Choosing moments to bound the energy of decapentaene in the Pariser–Parr–Pople model

The molecule is C₁₀H₁₂, with the SMILES C=CC=CC=CC=CC=C. Its 10 carbons, numbered in that order, have one π orbital each, and the nine bonds are 1–2–…–10. The Hamiltonian is H = −Σ tᵢⱼhᵢⱼ + U Σ nᵢ↑nᵢ↓ + Σ Vᵢⱼ(nᵢ − 1)(nⱼ − 1), where hᵢⱼ = Σσ (c†ᵢσ cⱼσ + h.c.) hops along a bond. The hopping tᵢⱼ is 2.2 eV on 2–3, 4–5, 6–7 and 8–9, and 2.6 eV on the other bonds, with U = 8 eV. The geometry is idealized as flat, with bonds of 1.4 Å and 120° angles; 1–2–3–4, 2–3–4–5, 3–4–5–6, 4–5–6–7, 5–6–7–8, 6–7–8–9 and 7–8–9–10 are trans. The last sum has each pair of atoms once. At r Å apart, Vᵢⱼ is the screened form U/(2√(1 + 0.6117r²)) rounded to 0.01 eV, which at the shortest distances gives 2.70 eV at 1.40 Å, 1.87 eV at 2.42 Å and 1.31 eV at 3.70 Å.

E₀ is the lowest energy of this finite lattice model with 10 π electrons. Which of 12 families of constraints raise a lower bound on it most cheaply?

Bounds are rounded outwards (lower ones down, upper ones up), and in the table of candidates, shares between 1.5% and 2% are rounded down. Unless stated otherwise, gaps and percentages come from the printed numbers.

The Hückel levels are ±4.610, ±4.056, ±3.188, ±2.094 and ±0.952 eV, so 10 free electrons close a shell below a gap of 1.904 eV, at a total of −29.80 eV. With the interaction, the best determinant found, which breaks spin symmetry with |n↑ − n↓| up to 0.52, gives E₀ ≤ −16.505 eV, and a Lanczos vector of spin 0 over 63,504 determinants gives E₀ ≤ −18.818 eV. Their difference, 2.313 eV, serves as the correlation energy.

A ground state makes the matrix ⟨A†B⟩ positive semidefinite for A, B in any list of operators, and has ⟨A†(Σnᵢ − 10)⟩ = 0, so the least ⟨H⟩ under these conditions is a lower bound. The first list has 1, cᵢσ, nᵢ, nᵢ↑nᵢ↓, cᵢ↑cᵢ↓, the spins Sᵢ and their adjoints. Averaging over spin rotations, particle–hole conjugation and the symmetry (1↔10, 2↔9, 3↔8, 4↔7, 5↔6) leaves 120 unknown moments, and the bound is −29.801 eV, which up to rounding is no better than dropping the interaction. No state has the optimal moments found. They make atom 2 empty, single and double with probabilities p₀ = 0.000, p₁ = 1.000 and p₂ = 0.000, for which Cauchy–Schwarz limits √(⟨h₁₂⟩² + ⟨h₂₃⟩²) to √(8p₁)(√p₀ + √p₂) = 0.00, yet they have √(1.803² + 0.848²) = 1.99.

At atom 2 the equations of motion are
  [c₂↑, H] = −2.6c₁↑ − 2.2c₃↑ + 8n₂↓c₂↑ + φc₂↑,
  [n₂↓c₂↑, H] = 8n₂↓c₂↑ + φn₂↓c₂↑ − 2.6(n₂↓c₁↑ − S⁻₂c₁↓ + c†₁↓c₂↑c₂↓) − 2.2(n₂↓c₃↑ − S⁻₂c₃↓ + c†₃↓c₂↑c₂↓),
where φ = 2.7(n₁ − 1) + 2.7(n₃ − 1) + 1.87(n₄ − 1) + 1.31(n₅ − 1) + … is the potential of the other atoms.
They suggest some of these 12 candidates, each taken together with adjoints, spin-rotated images and i ↔ j:
- Hubbard operators: nᵢ↓cᵢ↑ on the 10 atoms
- bond hops: c†ᵢσ cⱼσ′ on the 9 bonds
- bond pairs: cᵢσ cⱼσ′ on the 9 bonds
- spin-dressed electrons: Sᶻᵢcⱼ↑ + S⁻ᵢcⱼ↓ on the 9 bonds
- charge-dressed electrons: nᵢcⱼ↑ on the 9 bonds
- pair-dressed holes: c†ⱼ↓cᵢ↑cᵢ↓ on the 9 bonds
- electron triples: cᵢ↑cᵢ↓cⱼ↑ on the 9 bonds
- spin twists: Sᵢ×Sⱼ on the 9 bonds
- distant spin dressings: Sᶻᵢcₖ↑ + S⁻ᵢcₖ↓ on the 8 pairs i, k two bonds apart
- distant charge dressings: nᵢcₖ↑ on the 8 pairs i, k two bonds apart
- three-site density matrices: ρ ⪰ 0 on the 8 connected triples
- four-site density matrices: ρ ⪰ 0 on the 7 connected sets of four

Each round tries every candidate left. The table gives the share of the remaining gap that it closes, and in brackets the moments that it adds. Of those that close at least 2% and a third of the round's largest share, the best per added moment is kept. A row ends when its family is kept. We stop after six rounds. Figures for sets whose bounds aren't printed use unrounded values.

candidate | round 1 | round 2 | round 3 | round 4 | round 5 | round 6
Hubbard operators | 85% (35)
bond hops | 93% (112) | 51% (112)
bond pairs | 55% (40) | 0% (40) | 1.9% (32) | 14% (32) | 0.3% (32) | 0.2% (32)
spin-dressed electrons | 0% (77) | 33% (108) | 46% (104)
charge-dressed electrons | 60% (77) | 38% (108) | 16% (104) | 25% (160) | 13% (144) | 13% (186)
pair-dressed holes | 54% (68) | 7% (104) | 26% (96) | 27% (160) | 14% (144) | 14% (186)
electron triples | 0% (49) | 1% (44) | 0% (40) | 0% (40) | <0.1% (32) | <0.1% (32)
spin twists | 0% (20) | 0% (20) | 0.5% (56) | 4% (48) | 11% (44) | 11% (44)
distant spin dressings | 0% (65) | 22% (97) | 18% (97) | 20% (145) | 26% (145)
distant charge dressings | 0% (65) | 13% (97) | 2% (97) | 10% (154) | 13% (138) | 9% (202)
three-site density matrices | 81% (149) | 36% (136) | 42% (116) | 39% (100)
four-site density matrices | 94% (1503) | 73% (1486) | 73% (1443) | 63% (1405) | 40% (1305) | 29% (1262)

round | added | moments | largest block | seconds for the kept set | E₀ ≥ | gap/correlation energy
1 | Hubbard operators | 155 | 10 | 0.1 | −20.469 | 71%
2 | bond hops | 267 | 11 | 0.2 | −19.624 | 35%
3 | spin-dressed electrons | 371 | 19 | 0.3 | −19.251 | 19%
4 | three-site density matrices | 471 | 19 | 0.5 | −19.083 | 11%
5 | distant spin dressings | 616 | 27 | 0.8 | −19.015 | 8.5%
6 | spin twists | 660 | 27 | 0.6 | −18.994 | 7.6%

The spin-dressed electrons work together with the Hubbard operators: they raise the bound by under 0.001 eV in round 1, but by 0.537 eV in round 2. Once the Hubbard operators are in, the gain from four-site density matrices falls from 10.290 eV to 1.202 eV. Leaving one family out of the final set multiplies its gap by 1.39 (Hubbard operators), 2.9 (bond hops), 1.39 (spin-dressed electrons), 1.93 (three-site density matrices), 1.35 (distant spin dressings) and 1.12 (spin twists).

Here are some uncertified moments of the optima found, beside the symmetry-averaged trial state's. Some spin correlations are left out.

moment | round 1 | round 2 | round 6 | trial state
⟨n₁↑n₁↓⟩ | 0.114 | 0.130 | 0.136 | 0.137
⟨n₂↑n₂↓⟩ | 0.154 | 0.147 | 0.156 | 0.156
⟨n₃↑n₃↓⟩ | 0.138 | 0.140 | 0.152 | 0.156
⟨n₄↑n₄↓⟩ | 0.144 | 0.144 | 0.154 | 0.158
⟨n₅↑n₅↓⟩ | 0.142 | 0.142 | 0.153 | 0.158
⟨h₁₂⟩ | 1.566 | 1.586 | 1.641 | 1.667
⟨h₂₃⟩ | 0.921 | 0.848 | 0.740 | 0.696
⟨h₃₄⟩ | 1.395 | 1.450 | 1.522 | 1.562
⟨h₄₅⟩ | 0.977 | 0.929 | 0.797 | 0.733
⟨h₅₆⟩ | 1.378 | 1.424 | 1.502 | 1.551
⟨S₁·S₂⟩ | – | – | −0.464 | −0.476
⟨S₂·S₃⟩ | – | – | −0.110 | −0.091
⟨S₃·S₄⟩ | – | – | −0.407 | −0.414
⟨S₄·S₅⟩ | – | – | −0.132 | −0.101

The mean occupations per one-electron orbital, each rounded on its own, are:

level | round 1 | round 2 | round 6 | trial state
−4.610 | 1.967 | 1.962 | 1.934 | 1.940
−4.056 | 1.957 | 1.950 | 1.929 | 1.929
−3.188 | 1.932 | 1.923 | 1.913 | 1.907
−2.094 | 1.855 | 1.850 | 1.873 | 1.860
−0.952 | 1.591 | 1.678 | 1.779 | 1.800
0.952 | 0.409 | 0.322 | 0.221 | 0.200
2.094 | 0.145 | 0.150 | 0.126 | 0.140
3.188 | 0.068 | 0.077 | 0.087 | 0.093
4.056 | 0.043 | 0.050 | 0.071 | 0.071
4.610 | 0.033 | 0.038 | 0.066 | 0.060

With the multipliers checked in interval arithmetic, the families kept give −18.994 ≤ E₀ ≤ −18.818 eV.